Eight spin-polarized fermions on Haldane's sphere at 2l = 12 with Gaussian repulsion in graphene's n = 1 level

N = 8 spin-polarized fermions share the 13 orbitals of one Landau level on a sphere, a finite shell with l = 6. That is one flux quantum below the value 2l = 2 N − 3 of the Moore–Read ν = 1/2 state. With n_m the number of pairs of angular momentum 2l − m (m odd), and Haldane's pseudopotentials V_m as coefficients,
H = 0.511 n₁ + 0.329 n₃ + 0.22 n₅ + 0.155 n₇ + 0.12 n₉ + 0.102 n₁₁.
These are the rounded values for exp(−r²/8) in graphene's n = 1 level (equal parts of n = 0 and n = 1), with r the chord in magnetic lengths ℓ and radius √(11/2). There is no neutralizing background. Bound the ground-state energy E.

Bounds are rounded outwards (lower ones down, upper ones up), and the certificate's constant down. Gaps come from the printed numbers.

The 6 numbers n_m ≥ 0 sum to 28. Spread evenly over the pair states they give 8.6710, the mean energy of all 1,287 states. The occupations 1110000111110 of the L_z orbitals give E ≤ 8.2927. An unrestricted determinant (50 ms) gives E ≤ 8.2365. The best vector in 73 occupation states (10 ms) gives E ≤ 8.0903. Gaps to the best upper bound are given as shares of the 0.5807 gained below that mean.

Minimizing ⟨H⟩ over mean n_m, under conditions that every state obeys, bounds E from below. The rank-k density multipole has the square G_k = 8 + 2 Σ R_k(m) n_m ≥ 0, where the 6j symbol in R_k(m) = 13(−1)^m{6 6 12−m; 6 6 k} makes it a polynomial in x = (12 − m)(13 − m)/84 − 1: R₁ = x, R₂ = (84 x² + x − 28)/55. The five holes form h_m = n_m − (3/13) w_m ≥ 0 pairs in a channel of w_m states, so n₁ ≥ 69/13, n₃ ≥ 57/13, n₅ ≥ 45/13 and so on.
With G₁ alone, the minimum 7.5962 has n₃ = 224/17 and n₅ = 252/17, where R₁ ≈ 0.071, −0.333 and G₁ = 0. Dually, with rounded multipliers, every V_m ≥ 0.3097 + 0.2693 R₁, and Σ R_k n_m ≥ −4, so E ≥ 28·0.3097 − 4·0.2693 ≥ 7.5944.
With G₁ and G₂ alone, the minimum 8.0252 has n₁ = 20/13, n₃ = 20 and n₁₁ = 84/13, where R₂ ≈ 0, −0.500, 0.929 and G₁ = G₂ = 0. Dually, again with rounded multipliers, every V_m ≥ 0.3386 + 0.3017 R₁ + 0.0623 R₂, so E ≥ 28·0.3386 − 4·0.3640 ≥ 8.0248.
With G₁, …, G₃ alone, the minimum 8.0474 has n₁ = 60/17, n₃ = 15, n₇ = 110/17 and n₁₁ = 3, where R₃ ≈ −0.393, −0.143, 0.325, −0.857 and G₁ = G₂ = G₃ = 0.
With G₁, …, G₈ alone, the minimum 8.0524 has n₁ ≈ 4.15, n₃ ≈ 11.51, n₅ ≈ 7.27, n₇ ≈ 0.512, n₉ = 1/13 and n₁₁ = 408/91, where R₇ ≈ −0.085, −0.389, 0.342, −0.377, 0.409, −0.333 and G₁ = G₂ = G₃ = G₅ = G₇ = 0.
Each row gives the bound, and the multipole that its minimum violates most, both from unrounded n_m.
conditions | E ≥ | gap | worst multipole | time
G_k, k ≤ 1 | 7.5962 | 85% | G₂ = −15 | <1 ms
G_k, k ≤ 2 | 8.0252 | 11% | G₇ = −12 | <1 ms
G_k, k ≤ 3 | 8.0474 | 7.4% | G₇ = −11 | <1 ms
G_k, k ≤ 4 | 8.0474 | 7.4% | G₇ = −11 | <1 ms
G_k, k ≤ 5 | 8.0474 | 7.4% | G₇ = −11 | <1 ms
G_k, k ≤ 6 | 8.0474 | 7.4% | G₇ = −11 | <1 ms
G_k, k ≤ 8 | 8.0524 | 6.5% | all ≥ 0 | <1 ms
all G_k, holes | 8.0668 | 4.0% | all ≥ 0 | 1 ms
Onsager's choice, subtracting the potential's own multipole expansion, gives 8.0361 (gap 9.3%).

A rounded certificate for the full linear program subtracts
0.1449 G₁ + 0.0268 G₂ + 0.0103 h₁ + 0.0003 h₇ + 0.0013 h₉
from H, leaving the constant −1.316070 and pair energies ≥ 0.335079. So E ≥ 28·0.335079 − 1.316070 ≥ 8.0661. The best trial state's excess of 0.0242 over that sits, by unrounded values, in G₂ (90%) and h₉ (5%), with the other 5% in smaller terms. The unrounded certificate, which isn't printed, proves the stronger 8.0668.

For cubic O, O†O + OO† has no three-body part, so it constrains the n_m too. Its positivity for O = a†a†a† (T1: 13 blocks up to 2×2, 20 ms) gives 8.0672 (gap 4.0%). Adding O = a†a†a (T2: 17 blocks up to 6×6, 50 ms) gives 8.0837 (gap 1.1%). In all, 8.0837 ≤ E ≤ 8.0903, with the lower bound from the run with T2, whose own certificate isn't printed.

The mean n_m at each optimum, and the structure factor from all the unrounded n_m (uncertified):
m | x | spread evenly | linear program | + T1, T2 | best trial
1 | 0.57 | 8.26 | 5.31 | 5.31 | 5.33
3 | 0.07 | 6.82 | 8.41 | 9.29 | 9.39
5 | −0.33 | 5.38 | 8.20 | 5.96 | 5.78
7 | −0.64 | 3.95 | 2.54 | 3.79 | 3.70
9 | −0.86 | 2.51 | 1.62 | 2.48 | 2.55
11 | −0.98 | 1.08 | 1.93 | 1.18 | 1.25
G_k/8 for k = 1, …, 12, linear program: 0, 0, 0.70, 1.29, 0.24, 0.70, 0.54, 0.27, 0.05, 0.16, 0.69, 0.35.
+ T1, T2: 0.00, 0.07, 0.64, 1.04, 0.77, 0.48, 0.29, 0.23, 0.27, 0.36, 0.43, 0.40.
Best trial: 0.00, 0.10, 0.59, 1.07, 0.78, 0.47, 0.28, 0.23, 0.28, 0.38, 0.45, 0.38.

Adding ⟨H⟩ ≤ 8.0903 and extremizing each quantity proves that every ground state has 5.30 ≤ ⟨n₁⟩ ≤ 5.70, 8.16 ≤ ⟨n₃⟩ ≤ 9.58, 6.29 ≤ ⟨G₄⟩ ≤ 9.65 and G₁ ≤ 0.0447. As L(L + 1) = 42 G₁, its angular momentum is L = 0, out of a possible 20.